A two-electron quantum dot, between two solvable couplings

Two electrons in ℝ² have H = ½(p₁² + p₂² + r₁² + r₂²) + V in oscillator units, with V = 2/r at distance r. In effective atomic units that is ω = 1/4. E is the lowest level with relative angular momentum 3 (a triplet) and an unexcited centre of mass.

Bounds are rounded outwards (lower ones down, upper ones up), and λ's fraction of the way between the solvable couplings is rounded down. Relative errors come from the printed numbers.

Write the state as f(r) times the free r³ exp(−r²/4). On f, H = 5 + K + V, and means ⟨…⟩ have the weight r⁷ exp(−r²/2). Here Krᵏ = k rᵏ − k(k + 6) rᵏ⁻². With V = λ/r and ε = E − 5, f = Σcₖrᵏ needs k(k + 6)cₖ = λcₖ₋₁ + (k − 2 − ε)cₖ₋₂, with c₀ = 1.

At λ = 0, f = 1 has ε = 0.

To end at degree 1 the series needs ε = 1, and then c₁ = (1/7)λ and c₂ = −1/16 + (1/112)λ². The largest zero of c₂, λ² = 7, λ ≈ 2.645751, gives the nodeless ground state f ≈ 1 + 0.3780r.

ε(λ) is concave, being a minimum of linear functions, and λ = 2 lies at least 0.75592 of the way from 0 to 2.645751, so ε ≥ 0.75592 ≥ 0.7559. The two exact states, used as trial states, give the tangents 2 × 0.391661 ≤ 0.7834 and 1 − 0.645751 × 0.365155 ≤ 0.7643, whose slopes are their means of 1/r. The chord can be rescaled. Give the first problem 0.25 of the relative kinetic energy and 0.227 of the trap, and the second the rest. They use 2.645751(0.75³ × 0.773)^¼ ≈ 1.9994 of λ, so ε ≥ 4√(0.25 × 0.227) + 5√(0.75 × 0.773) − 4 ≥ 0.7599.

At λ = 2 itself, take ε = 0.571, the best from a scan, and stop at degree 1, working with exact coefficients and rounding only for display:
f ≈ 1 + (2/7)r
(K + V − 0.571)f ≈ 0.0004286 + 0.1226r.
Both are positive, so Barta gives ε ≥ 0.571.

⟨Krᵏ⟩ = 0 and ⟨r⟩ = μ = (35/16)√(π/2) ≈ 2.741625 give ⟨r²⟩ = 8. So Barta's unrounded f has ⟨f²⟩ ≈ 3.2197, mean 0.571 + 0.191624 and variance 0.000699. The second level is 2 at λ = 0, and it rises with λ, so Temple subtracts 0.000699/(2 − 0.762624).

Against the estimate ε ≈ 0.76228235 from 14 powers:
method | ε | relative error
chord | ≥ 0.7559 | 0.84%
rescaled chord | ≥ 0.7599 | 0.31%
series of degree 1 | ≥ 0.571 | 25%
Temple | ≥ 0.76205 | 0.030%
better tangent | ≤ 0.7643 | 0.26%
mean of Barta's f | ≤ 0.76263 | 0.046%
Hence 5.76205 ≤ E ≤ 5.76263.